Is there a gap in a four-state chain with the moves 01 ↔ 22, 03 ↔ 21 ↔ 30, 11 ↔ 31 and 12 ↔ 23?

Each site of an infinite chain has the states |0⟩, |1⟩, |2⟩, |3⟩, and H = Σhᵢ, where hᵢ acts on 2 consecutive sites as P₁ + P₂ + 3P₃ + 2P₄ + P₅, with orthogonal projectors on
P₁: |01⟩ − 3|22⟩
P₂: 3|03⟩ − |21⟩ + 2|30⟩
P₃: 3|11⟩ − |31⟩
P₄: |12⟩ − 2|23⟩
P₅: the span of |02⟩, |13⟩, |32⟩
Bound Δ, the infimum of the positive spectrum over all finite defects and domain walls between zero-energy states.

All bounds are rounded outwards (lower ones down, upper ones up). The percentage width comes from the printed bounds.

Up to period 3, the repeating patterns on which no term acts are 0 and 3.

Upper bounds. H maps a finite defect in such patterns only to other shapes and positions of it, and any positive level among these is at least Δ (z is the Bloch phase per step, tried at ±1). A search of hundreds of defects for low levels gave these examples:
- …000 2 000… cannot move. On it H = 1.
- …000 3 000… and …000 21 000… form a closed class, which travels in steps of 1. On it 14H = [[13+6z+6z⁻¹,−3−2z⁻¹], [−3−2z,15]]. At z = −1 the lowest level is (8 − 5√2)/14 ≤ 0.06636.
- …000 1 000… and …000 22 000… form a closed class, which stays in place. On it 10H = [[1,−3], [−3,19]]. Here the lowest level is (10 − 3√10)/10 ≤ 0.05132.
- …333 1 000… reaches more than 1000 shapes. Keeping 3, 10, 40, 200, 1000 of them, always adding the narrowest neighbour (widths up to 3, 5, 7, 9, 11), and minimizing ⟨H²⟩/⟨H⟩, which ignores zero modes, gives Δ ≤ 0.247, 0.0138, 0.0132, 0.0132, 0.0132.

On 3 sites, h₁+h₂ splits the strings on which it acts into connected classes. Those with the lowest nonzero levels are:
001 022: [[1,−3], [−3,19]]/10, characteristic polynomial 10x² − 20x + 1, eigenvalues (10 − 3√10)/10, (10 + 3√10)/10
the 13 strings connected to 011: eigenvalues 0 (×2), 0.0338, 0.455, 0.512, 0.791, …
012 023 201 222: [[5,−8,0,−3], [−8,26,0,0], [0,0,1,−3], [−3,0,−3,18]]/10, characteristic polynomial 500x⁴ − 2500x³ + 3275x² − 645x + 18, eigenvalues 0.0334, 0.198, 1.89, 2.88
101 122 232: [[1,−3,0], [−3,13,−8], [0,−8,26]]/10, characteristic polynomial (x − 1)(25x² − 75x + 1), eigenvalues (15 − √221)/10, 1, (15 + √221)/10
111 131 311 331: [[54,−9,−9,0], [−9,13,0,0], [−9,0,30,−9], [0,0,−9,3]]/10, characteristic polynomial 1000x⁴ − 10000x³ + 27600x² − 19800x + 243, eigenvalues 0.0125, 1.10, 3.01, 5.87
112 123 233 312 323: [[31,−8,0,−9,0], [−8,20,−8,0,0], [0,−8,16,0,0], [−9,0,0,7,−8], [0,0,0,−8,26]]/10, characteristic polynomial 625x⁵ − 6250x⁴ + 22225x³ − 33100x² + 17868x − 1728, eigenvalues 0.122, 0.903, 2.30, 2.85, …

Lower bounds. Let εₘ be the least nonzero level of m consecutive terms with open ends. Terms more than 1 apart commute, so their products are ≥ 0, and ‖h‖ ≤ 3. Squaring the block and adding its translates, as Knabe did, then gives Δ ≥ (mεₘ − 3)/(m − 1), which no length below makes positive. More flexibly, a semidefinite program makes Σᵢⱼhᵢhⱼ/(m − |i − j|) − γΣhᵢ/m + Y⊗1 − 1⊗Y ≥ 0 on the block, where Y acts on the excited states of m − 1 terms, within each class of strings that they connect. Over all translates Y cancels and only distant products are missing, so H² ≥ γH and Δ ≥ γ.
m | largest matrix | εₘ ≥ | in the class of | unknowns in Y | γ | seconds
2 | 13 | 0.0124 | 111 | 7 | fails (≈ −2.8) | 0.03
3 | 105 | 0.0124 | 1110 | 154 | 0.00976 | 0.4

What mattered at m = 3. Each version of that inequality is limited by a worst block state (uncertified), whose products at distance 0, 1, … add up to about the best γ, in units of its energy. With Y = 0 it has 51, 49, ≈0% of its energy on successive terms, whereas Y forces equal shares.
version | % of its energy in the leading parts of h | products by distance | γ
Y = 0 | P₃: 95, P₅: 5 | 2.896, −4.294, ≈0 | none
no products beyond distance 1 | P₅: 56, P₄: 37, P₁: 7 | 1.373, −1.829 | none
full | P₃: 87, P₅: 11, P₄: 1, the rest: 1 | 2.7565, −2.8656, 0.1189 | 0.00976

So 0.00976 ≤ Δ ≤ 0.0132, a width of 26% of the upper bound.